Casimir inequalities for a spin-(1, ½, ½, ½, 1) Heisenberg strip with five sites and three squares per cell

Each cell n ∈ ℤ has spins aₙ, bₙ, cₙ, dₙ and fₙ of lengths 1, ½, ½, ½ and 1 (ħ = 1), and

H = Σₙ [aₙ·bₙ + aₙ·dₙ + bₙ·fₙ + dₙ·fₙ + bₙ·cₙ + cₙ·dₙ + fₙ·aₙ₊₁].

Bound the ground-state energy per cell, e, in exact rationals by adding angular momenta.

Bounds and percentage ranges are rounded outwards (lower ends down, upper ends up). The gap and percentages come from the printed bounds.

Averaged over n, let x = ⟨aₙ·bₙ + aₙ·dₙ + bₙ·fₙ + dₙ·fₙ⟩/4, y = ⟨bₙ·cₙ + cₙ·dₙ⟩/2 and z = ⟨fₙ·aₙ₊₁⟩, so that e = 4x + 2y + z. A block here is two groups of spins, with one coupling inside each and one between them. The pairs in a group of total length A add up to [A(A + 1) − Σs(s + 1)]/2, and groups of lengths A ≥ B have a scalar product in [−B(A + 1), AB]. A block's lowest level, averaged over its images under the lattice's symmetries, is a linear inequality on the means, and a linear program combines these.

Single bonds give x ≥ −1, y ≥ −3/4 and z ≥ −2, so e ≥ −4 − 3/2 − 2 = −15/2 = −7.5.

Blocks of three spins:
- b₁·(a₁ + f₁) ≥ −½×(2 + 1), so x ≥ −3/4 (the last optimum had −1).
- f₁·(d₁ + a₂) ≥ −1×(3/2 + 1), so x + z ≥ −5/2 (was −3).
- c₁·(b₁ + d₁) ≥ −½×(1 + 1), so y ≥ −1/2 (was −3/4).
Then e = 3x + (x + z) + 2y ≥ −9/4 − 5/2 − 1 = −23/4 = −5.75. An optimal point is x = −3/4, y = −1/2, z = −7/4.

Blocks of four spins:
- b₁·(a₁ + c₁ + f₁) ≥ −½×(5/2 + 1), so 2x + y ≥ −7/4 (was −2).
- f₁·(b₁ + d₁ + a₂) ≥ −1×(2 + 1), so 2x + z ≥ −3 (was −13/4).
Then e = (2x + y) + (2x + z) + y ≥ −7/4 − 3 − 1/2 = −21/4 = −5.25. An optimal point is x = −5/8, y = −1/2, z = −7/4. Such blocks of five or six gain nothing in x, y and z alone.

All two-group blocks of up to six among seven consecutive spins (ordered a₁, b₁, c₁, d₁, f₁, a₂, …), with 15 unknowns, stay at −21/4.

From above, take products of blocks in which two groups at full length are coupled to their least total spin. The projection theorem gives the moments, and a bond between blocks has their product. Periods of 1 and 2 cells were searched.
- Single spins, repeated every two cells: point a₁, c₁, f₁, b₂, d₂ up and b₁, d₁, a₂, c₂, f₂ down. Then x = −1/2, y = −1/4 and z = −1, so e ≤ −7/2 = −3.5.
- Pairs: nothing lower was found.
- Up to five spins, repeated every two cells: couple a₁ + c₁ + f₁ (spin 5/2) with b₁ + d₁ (spin 1) to total spin 3/2, pointing up, so that, for example, ⟨b₁·c₁⟩ = −7/20, ⟨a₁·b₁⟩ = −7/10, ⟨cᶻ₁⟩ = 21/50, ⟨aᶻ₁⟩ = 21/25 and ⟨bᶻ₁⟩ = −3/10; likewise a₂ + c₂ + f₂ with b₂ + d₂, pointing down. Then x = −7/10, y = −7/20 and z = −441/625, so e ≤ −5257/1250 = −4.2056.

Numerically, locally translation-invariant density matrices on 9 spins certify e ≥ −4.893 (0.7 s for the best cluster tried), and a matrix-product state of bond dimension 32 certifies e ≤ −4.782 (1 s). The gap between the rational bounds −21/4 and −5257/1250 is 1.04, about 22% of |e| ≈ 4.782. By the numerical bounds, the rational lower bound's own error is 34 to 45% of that gap.

The matrix-product state has x = −0.621, y = −0.406 and z = −1.487 (uncertified). Its excess over −21/4 is the sum of each inequality's slack times its multiplier:

inequality | slack | multiplier | product
2x + y ≥ −7/4 | 0.102 | 1 | 0.102
2x + z ≥ −3 | 0.271 | 1 | 0.271
y ≥ −1/2 | 0.094 | 1 | 0.094

These products, from the rounded means, add up to 0.467.

With coupling J on the z bonds, e = 4x + 2y + Jz. The inequalities above give:

J | optimal x, y, z | e ≥
0 to 2 | −5/8, −1/2, −7/4 | −7/2 − (7/4)J
2 to 4 | −1/2, −1/2, −2 | −3 − 2J